Completing the square for He₂H₃⁶⁺ as a trigonal bipyramid

Nuclei 1–3 (charge 1) are at height z = 0, 0.6 from the z axis, at azimuths 0°, 120° and 240°; nucleus 4 (charge 2) is at (0,0,0.6); nucleus 5 (charge 2) is at (0,0,−0.6). They are held fixed. An electron in ℝ³, at distances r₁, …, r₅ from them, has H = −½Δ − 1/r₁ − 1/r₂ − 1/r₃ − 2/r₄ − 2/r₅ in atomic units. We bound its ground energy E from below by an inequality that holds point by point.

Bounds are rounded outwards (lower ones down, upper ones up), and the proved floor on W also leaves a small margin. Gaps, and the percentages of them closed, come from the printed numbers.

For any real vector field F, ‖∇ψ + Fψ‖² ≥ 0 shows that E is at least the infimum of W = V + ½div F − ½|F|², V being H's potential. With unit vectors uᵢ pointing away from the nuclei, div uᵢ = 2/rᵢ. So F = u₁ + u₂ + u₃ + 2u₄ + 2u₅ cancels V exactly, but reaches |F| = 7 far away and proves only E ≥ −24.5.

The point group D₃h makes the sites within {1–3} and {4,5} equivalent. The distances are
site | to 1 | to 2 | to 3 | to 4 | to 5
1 | 0 | 1.04 | 1.04 | 0.849 | 0.849
4 | 0.849 | 0.849 | 0.849 | 0 | 1.2

Keep those cusps but let F = Σ fᵢuᵢ weaken with tᵢ = rᵢ/(rᵢ + 0.8). Then V + ½div F = Σ [(fᵢ − Zᵢ)/rᵢ + ½uᵢ·∇fᵢ], Zᵢ being the charges. Tuning the coefficients, and then searching among round ones nearby, gives
f₁ = 1 − t₁ − 1.4t₁² + 0.5t₁(t₂+t₃) + 0.8t₁(t₄+t₅),
f₄ = 2 − 3.6t₄ − 3.7t₄² + 0.8t₄(t₁+t₂+t₃) + 3.1t₄t₅,
and the others by symmetry. Far away every t is 1, so Σ fᵢ = 3×1.2 + 2×0.2 = 4 and W = −8. At some nearer points, in floating point, with W from the two rounded columns before it:
point | all tᵢ | all fᵢ | V + ½div F | ½F² | W
centroid | 0.43 0.43 0.43 0.43 0.43 | 0.79 0.79 0.79 0.79 0.79 | −8.222 | 0.000 | −8.222
midway 1–4 | 0.35 0.51 0.51 0.35 0.54 | 0.91 0.70 0.70 1.27 0.14 | −6.952 | 0.904 | −7.856
midway 1–2 | 0.39 0.39 0.53 0.46 0.46 | 0.86 0.86 0.67 0.71 0.71 | −7.306 | 0.860 | −8.166
0.8 beyond 1, seen from the centroid | 0.50 0.69 0.69 0.66 0.66 | 1.02 0.78 0.78 0.37 0.37 | −2.522 | 5.067 | −7.589
0.8 beyond 4, seen from the centroid | 0.66 0.66 0.66 0.50 0.71 | 0.81 0.81 0.81 1.17 −0.23 | −2.605 | 5.032 | −7.637
At a nucleus W stays finite, but can depend on the direction of approach: −7.09 ± 1.03 at 1 and −7.75 ± 0.55 at 4. The lowest value that a search finds is −8.319, at the distances 1.2, 1.2, 0.15, 0.96, 0.96 from the nuclei. Points prove nothing between them, so interval arithmetic covers space, up to symmetry, with about 20000 boxes, and proves W ≥ −8.33 in all of them and beyond. Hence E ≥ −8.33.

W is concave in the coefficients, so tuning them is a convex problem. The proved floors below come from unrounded coefficients, tuned with a penalty on their size and a margin far away to spare boxes; the last column is the optimum without those, on sample points and uncertified. If ten million boxes give no proof, the penalty is raised, and the table counts only the last try. Gaps are measured from the top of −8.0295 ≤ E ≤ −8.0274, which 20 Sturmian shells give in 5.3 s.
terms in fᵢ | coefficients | E ≥ | gap/(−E) | boxes | time | optimum
tᵢ | 2 | −12.3 | 53% | 1000 | 0.2 s | −12.2
up to tᵢ² | 4 | −11 | 37% | 4000 | 0.2 s | −10.8
up to tᵢ⁴ | 8 | −9.06 | 13% | 500000 | 1.0 s | −9.01
up to tᵢ², tᵢtⱼ | 8 | −8.29 | 3.3% | 80000 | 1.7 s | −8.26
up to tᵢ³, tᵢtⱼ | 10 | −8.125 | 1.2% | 2000000 | 7.5 s | −8.123
up to tᵢ⁴, tᵢtⱼ, tᵢ²tⱼ, tᵢtⱼ² | 20 | −8.05 | 0.28% | 6000000 | 37 s | −8.046

From the optimum −10.8, two more powers of tᵢ close 65% of the gap, and the products tᵢtⱼ instead close 92%. In the second row, 64% of the optimum's Lagrange multipliers sit within 0.04 of {1–3}, where W swings over −8.53 ± 2.27 with the direction. With the products that swing is ± 0.49. Leaving out one product and its symmetric partners widens the fourth row's optimal gap by under a fifth for t₁t₂ (1.04 apart), t₁t₄ (0.849 apart) or t₄t₅ (1.2 apart).